Particular solutions in a notched heptagon

The vertices are A(0, 0), B(4, 4), C(4, 0), D(5, 1), E(5, 5), F(1, 5) and G(0, 3), anticlockwise. Enclose the lowest eigenvalues of the continuum −∇² with hard walls.

Bounds are rounded outwards (lower ones down, upper ones up), and the relative error ε is rounded up.

In polar coordinates about a corner, with θ = 0 on the next side and continuous across the polygon, write [ν] = J_ν(1.48r) sin νθ. If ν is a multiple of 180°/angle, this vanishes on both adjacent sides. The sum u of the terms below solves −∇²u = 1.48²u exactly, and is fitted to be small on the walls. Every fit starts from an accurate finite-element estimate of the level.

corner | angle | terms | r, θ at (1.5, 3.5) | value there
A | 45° | −0.68[4] | 3.808, 21.8° | −0.2653
B | 315° | 0.08[4/7] − 0.47[8/7] + 0.6[12/7] − 0.18[16/7] + 0.61[20/7] − 1.08[24/7] + 0.2[4] | 2.550, 281.3° | 0.9143
C | 45° | 0.63[4] | 4.301, 80.5° | −0.1163
D | 135° | 0.44[4/3] − 1.01[8/3] | 4.301, 54.5° | −0.0529
E | 90° | 1.55[2] | 3.808, 23.2° | −0.1755
F | 116.57° | 0.93[1.544] + 0.14[3.088] | 1.581, 45.0° | 0.4656
G | 153.43° | 0.85[1.173] + 0.33[2.346] − 0.76[3.519] | 1.581, 108.4° | 0.2328

side | u at its midpoint, corner by corner | proved bound on its size along the side
AB | 0.007 − 0.445 − 0.002 + 0.458 = 0.018 | 0.032
BC | 0.163 + 0.024 + 0.146 − 0.286 − 0.065 = −0.018 | 0.028
CD | 0.0673 − 0.0888 − 0.1067 + 0.1642 − 0.0419 = −0.0059 | 0.014
DE | −0.128 + 0.063 + 0.222 − 0.169 + 0.029 = 0.017 | 0.036
EF | 0.128 + 0.210 − 0.005 + 0.112 − 0.467 = −0.022 | 0.034
FG | −0.117 + 0.136 + 0.012 + 0.197 − 0.205 = 0.023 | 0.034
GA | −0.160 + 0.193 − 0.216 + 0.221 − 0.043 = −0.005 | 0.023

On the disc of radius 1.1 about (1.5, 3.5), the angular mean of u is 1.003 J₀(1.48r), whose square integrates to 1.003²π×1.1²(J₀² + J₁²), with J₀ = 0.439 and J₁ = 0.573 at the rim. So ‖u‖ ≥ 1.41. Then ε = (wall maximum)√area/‖u‖ ≤ 0.036√15.5/1.41 ≤ 0.11, and Moler–Payne puts a level between 1.48²/(1 ± ε), in [1.97, 2.47]. It is λ₁, since finite elements prove λ₂ ≥ 3.96. Longer sums, with the wavenumber refitted, give:

terms | relative error ε | lower | upper | time
24 | 0.060 | 2.09 | 2.37 | 0.4 s
32 | 0.0045 | 2.215 | 2.236 | 0.5 s
40 | 0.00045 | 2.2244 | 2.2265 | 0.6 s
48 | 0.00024 | 2.2249 | 2.2260 | 0.6 s

With one corner left out and all 40 terms placed at the others, ε is useless without B (ν = 4/7), 0.045 without G (ν = 1.173), 0.031 without F (ν = 1.544), 0.0011 without E (ν = 2), 0.00054 without D (ν = 4/3), 0.00051 without C (ν = 4) and 0.00048 without A (ν = 4).

Higher levels are enclosed in the same way, and numbered by finite-element bounds on their neighbours.

level | the one before ≤ | the next ≥ | ε, 48 terms | enclosure
2 | 2.23 | 5.79 | 0.00091 | 4.0023 to 4.0096
3 | 4.01 | 7.17 | 0.0033 | 5.879 to 5.919
4 | 5.90 | 7.74 | 0.0036 | 7.273 to 7.327